Turning an unconverged T2′ solve into a rigorous bound

Example 1: BeGe⁻ at 2.80 Å (quartet), in 6-31G*

BeGe⁻, with its nuclei 2.80 Å apart along z. We keep 7 electrons in 31 localized ROHF/6-31G* orbitals of the quartet, and freeze 30 core electrons. Filled in Hartree–Fock: 1 = s(Be), 2 = s(Ge). Half filled: 3 = σ(Be–Ge), 4 = px(Ge), 5 = py(Ge). Empty: 6 = px(Be), 7 = py(Be), 8 = σ*(Be–Ge). Outer (empty, and beyond the valence shells): 9–17 = s, px, py, pz, dxy, dyz, dz², dxz, dx²−y² on Be; 18–31 = s, px, py, pz, dxy, dyz, dz², dxz, dx²−y², dxy′, dyz′, dz²′, dxz′, dx²−y²′ on Ge.

H is the Hamiltonian in these orbitals, defined by its integrals rounded to doubles, and E₀ is its lowest quartet energy, in this finite basis and not the continuum. Energies are in millihartree, measured from the Hartree–Fock energy, rounded to −2089.64224 hartree. Hartree–Fock means the solution that our iterations reach, which need not be the lowest. Bounds are proved, rounding errors included, and other numbers are only computed. The bounds are rounded outwards, and the windows between them come from the printed numbers. A solve can stop short of its optimum, usually by under 0.1 millihartree, so two solves of the same program can differ slightly.

A lower bound L comes from a semidefinite program that writes H − L as a sum of squares, plus terms that vanish at this electron number and spin. The P, Q and G conditions supply the squares O†O in which O is a sum of terms a_p a_q (P), of terms a†_p a†_q (Q), or of terms a†_p a_q and a constant (G). The T2′ condition supplies (C + u)†(C + u) + (C + v)(C + v)†, whose three-body parts cancel. Here C is a sum of cubic terms a†_p a_q a_r, and u and v are sums of single annihilators. We take the state with S_z = S, and use the terms of T2′ that change S_z by ½. The dual program minimizes the energy over one- and two-electron density matrices that give the vanishing terms a zero mean and no allowed square a negative one. No real state need have these relaxed density matrices.

An upper bound comes from a trial state, for which we try two or more choices of orbitals and starting point, suggested by a rough solve with T2′, and keep the most promising. Apart from the bound, we compute the state's second-order perturbation correction, from a random sample of its terms if there are too many to sum.

A selected-CI trial state of about 1 million determinants in natural orbitals gives E₀ ≤ −120.7, and second-order perturbation theory would lower its energy by less than 0.01. P, Q and G give E₀ ≥ −138.6, so the window between the bounds is 17.9 wide.

An iterative solver never satisfies the identity exactly. Any coefficients prove some bound. Subtract the Q, G and T2′ squares and the vanishing terms from H, choosing the latter so that no one-electron part is left. What remains is a constant c plus a sum over pairs of electrons of one two-electron operator K, which in an exact certificate would be the Gram matrix of the P squares. Each pair contributes at least K's lowest eigenvalue λ for its spin. With 5 electrons of spin up and 2 of spin down, there are 5·4/2 = 10 pairs ↑↑, 5·2 = 10 pairs ↑↓ and 2·1/2 = 1 ↓↓. So E₀ ≥ c + 10 λ(↑↑) + 10 λ(↑↓) + 1 λ(↓↓). In the tables we round c and each λ down, and work out that bound from them.

We add T2′, and solve with an augmented Lagrangian method that works on the squares' coefficients directly. It penalizes the identity's squared error, its Lagrange multipliers are the density matrices, and each step is one quasi-Newton update. We stop after various numbers of steps. The energy of the density matrices is no bound, as they aren't yet feasible or optimal.
steps | energy of the density matrices | c | λ(↑↑) | λ(↑↓) | λ(↓↓) | E₀ ≥
20 | −92.4 | −578.21 | −33.4 | −40.7 | −7.01 | −1326.3
45 | −117.2 | −262.55 | −15.6 | −12.2 | −3.33 | −543.9
75 | −120.0 | −147.74 | −3.74 | −3.79 | −1.54 | −224.6
115 | −120.8 | −122.34 | −1.77 | −2.15 | −1.81 | −163.4
165 | −121.7 | −123.17 | −0.978 | −1.46 | −1.56 | −149.2
225 | −122.1 | −121.68 | −0.565 | −1.71 | −1.22 | −145.7
380 | −121.8 | −120.45 | −0.370 | −1.60 | −1.52 | −141.7
620 | −121.6 | −122.08 | −0.274 | −1.72 | −1.85 | −143.9
860 | −121.7 | −121.68 | −0.126 | −0.266 | −0.412 | −126.1

Look at step 115, where the eigenvalues cost about 10·1.77 + 10·2.15 + 1·1.81 = 41.0. That assumes that every pair sits in K's lowest eigenvector. Here are its three lowest for each spin, with their largest components on pairs of orbitals, and the number of pairs that the trial state has in each.
spin | eigenvalue | largest components | pairs in the trial state
↑↑ | −1.77 | 0.51 (12,7) + 0.32 (11,8) − 0.22 (20,17) | 0.000
↑↑ | −1.41 | 0.42 (7,6) − 0.30 (21,13) + 0.30 (16,7) | 0.000
↑↑ | −1.36 | 0.35 (12,6) − 0.26 (9,6) + 0.25 (10,8) | 0.000
↑↓ | −2.15 | 0.40 (11,6) − 0.32 (7,6) + 0.21 (13,8) | 0.000
↑↓ | −1.90 | 0.41 (19,5) − 0.39 (6,7) − 0.38 (20,4) | 0.000
↑↓ | −1.88 | 0.37 (15,6) − 0.33 (12,6) + 0.29 (8,10) | 0.000
↓↓ | −1.81 | 0.48 (9,7) − 0.42 (11,8) − 0.33 (12,7) | 0.000
↓↓ | −1.59 | 0.74 (5,4) + 0.34 (19,5) − 0.34 (20,4) | 0.000
↓↓ | −1.35 | 0.63 (11,1) − 0.25 (11,8) + 0.22 (11,9) | 0.000

One remedy bounds the remainder with P, Q and G in place of P alone. We hold that step's T2′ squares fixed, multiply their sum by a factor θ, and solve the cheaper program for the other squares. Taking θ below 1 leaves a share of H to absorb the error. For an exact certificate it would cost at most (1 − θ) times the gain of T2′ over P, Q and G.
θ | E₀ ≥ | window
1 | −125.4 | 4.7
0.995 | −124.7 | 4.0
0.97 | −123.9 | 3.2
0.95 | −123.7 | 3.0
0.8 | −125.2 | 4.5

Another remedy repairs the identity. From step 115 we stop optimizing the bound, and only minimize the identity's squared error over the coefficients of all the squares.
repair steps | c | λ(↑↑) | λ(↑↓) | λ(↓↓) | E₀ ≥
2 | −120.98 | −0.755 | −1.29 | −0.727 | −142.2
5 | −120.90 | −0.292 | −0.561 | −0.205 | −129.7
10 | −122.04 | −0.0771 | −0.130 | −0.0411 | −124.2
20 | −122.21 | −0.0112 | −0.0076 | −0.0035 | −122.5
40 | −122.19 | −0.0001 | −0.0001 | −0.0001 | −122.2

Such a direct repair can cost the bound more than it needs to. A gradual one first goes on optimizing with the density matrices held fixed, while it raises the penalty on the error in three stages of 40 steps. Here are both, from each stop. From the 30th repair step on we check the bound now and then, until the error is negligible or we reach 300 steps, and give the best.
steps | E₀ ≥, after a direct repair | after a gradual one
20 | −161.8 | −123.4
45 | −137.4 | −122.5
75 | −124.4 | −122.2
115 | −122.2 | −122.0
165 | −122.0 | −121.9
225 | −121.9 | −121.8
380 | −121.8 | −121.7
620 | −121.7 | −121.7
860 | −121.7 | −121.7
A converged solve gives E₀ ≥ −121.7, a window of 1.0.

Example 2: BeC⁺ at 2.10 Å (doublet), in 6-31G**

The definitions and methods carry over from above, with every symbol now referring to this example.

BeC⁺, with its nuclei 2.10 Å apart along z. We keep 5 electrons in 26 localized ROHF/6-31G** orbitals of the doublet, and freeze 4 core electrons. Filled in Hartree–Fock: 1 = σ(Be–C), 2 = s(C). Half filled: 3 = px(C). Empty: 4 = py(Be), 5 = sp(Be), 6 = px(Be), 7 = σ*(Be–C), 8 = py(C). Outer (empty, and beyond the valence shells): 9–17 = s, px, py, pz, dxy, dyz, dz², dxz, dx²−y² on Be; 18–26 = s, px, py, pz, dxy, dyz, dz², dxz, dx²−y² on C.

H is the Hamiltonian in these orbitals, defined by its integrals rounded to doubles, and E₀ is its lowest doublet energy, in this finite basis and not the continuum. Energies are in millihartree, measured from the Hartree–Fock energy, rounded to −51.96152 hartree.

A selected-CI trial state of about 120,000 determinants in natural orbitals gives E₀ ≤ −136.8, and second-order perturbation theory would lower its energy by less than 0.01. P, Q and G give E₀ ≥ −161.7, so the window between the bounds is 24.9 wide.

With 3 electrons of spin up and 2 of spin down, there are 3·2/2 = 3 pairs ↑↑, 3·2 = 6 pairs ↑↓ and 2·1/2 = 1 ↓↓. So E₀ ≥ c + 3 λ(↑↑) + 6 λ(↑↓) + 1 λ(↓↓).

We add T2′, and solve with an augmented Lagrangian method that works on the squares' coefficients directly. We stop after various numbers of steps.
steps | energy of the density matrices | c | λ(↑↑) | λ(↑↓) | λ(↓↓) | E₀ ≥
20 | −117.5 | −486.00 | −56.3 | −101 | −25.4 | −1286.3
45 | −128.6 | −217.76 | −22.8 | −36.9 | −10.3 | −517.9
75 | −134.6 | −161.04 | −9.14 | −17.1 | −4.04 | −295.1
115 | −139.8 | −143.16 | −3.35 | −6.82 | −2.10 | −196.3
165 | −138.7 | −142.09 | −1.90 | −2.70 | −1.73 | −165.8
225 | −139.0 | −140.41 | −1.58 | −2.24 | −1.69 | −160.3
380 | −138.7 | −139.12 | −1.28 | −3.07 | −1.88 | −163.3
620 | −138.5 | −139.06 | −0.300 | −1.12 | −1.11 | −147.8
860 | −138.6 | −138.97 | −1.39 | −1.96 | −1.16 | −156.1

Look at step 165, where the eigenvalues cost about 3·1.90 + 6·2.70 + 1·1.73 = 23.6.
spin | eigenvalue | largest components | pairs in the trial state
↑↑ | −1.90 | 0.69 (8,5) + 0.55 (8,7) − 0.25 (12,8) | 0.068
↑↑ | −1.70 | 0.56 (7,5) − 0.35 (21,5) − 0.33 (12,7) | 0.005
↑↑ | −1.62 | 0.28 (18,5) − 0.24 (17,15) − 0.22 (12,9) | 0.000
↑↓ | −2.70 | 0.37 (1,5) − 0.35 (7,5) − 0.33 (7,7) | 0.22
↑↓ | −2.63 | 0.60 (5,3) + 0.48 (7,3) + 0.31 (12,3) | 0.002
↑↓ | −2.38 | 0.32 (8,5) + 0.22 (13,16) − 0.19 (11,1) | 0.061
↓↓ | −1.73 | 0.58 (5,3) + 0.34 (12,3) + 0.27 (7,3) | 0.001
↓↓ | −1.43 | 0.31 (4,3) − 0.29 (8,6) + 0.29 (19,4) | 0.000
↓↓ | −1.38 | 0.48 (10,3) + 0.28 (12,7) + 0.22 (9,7) | 0.000

One remedy bounds the remainder with P, Q and G in place of P alone.
θ | E₀ ≥ | window
1 | −146.7 | 9.9
0.995 | −146.0 | 9.2
0.98 | −144.9 | 8.1
0.95 | −144.2 | 7.4
0.9 | −144.2 | 7.4

Another remedy repairs the identity. From step 165 we stop optimizing the bound, and only minimize the identity's squared error over the coefficients of all the squares.
repair steps | c | λ(↑↑) | λ(↑↓) | λ(↓↓) | E₀ ≥
2 | −141.61 | −1.56 | −2.12 | −0.955 | −160.0
5 | −141.34 | −1.29 | −1.65 | −0.448 | −155.6
10 | −140.76 | −0.851 | −0.895 | −0.122 | −148.9
20 | −141.06 | −0.644 | −0.662 | −0.108 | −147.1
40 | −143.17 | −0.0094 | −0.0075 | −0.0016 | −143.3
80 | −143.19 | −0.0001 | −0.0001 | −0.0001 | −143.2

steps | E₀ ≥, after a direct repair | after a gradual one
20 | −243.7 | −148.4
45 | −187.7 | −144.9
75 | −159.4 | −143.2
115 | −147.2 | −142.0
165 | −143.2 | −141.4
225 | −142.1 | −140.8
380 | −140.6 | −140.1
620 | −139.8 | −139.6
860 | −139.6 | −139.3
A converged solve gives E₀ ≥ −138.8, a window of 2.0.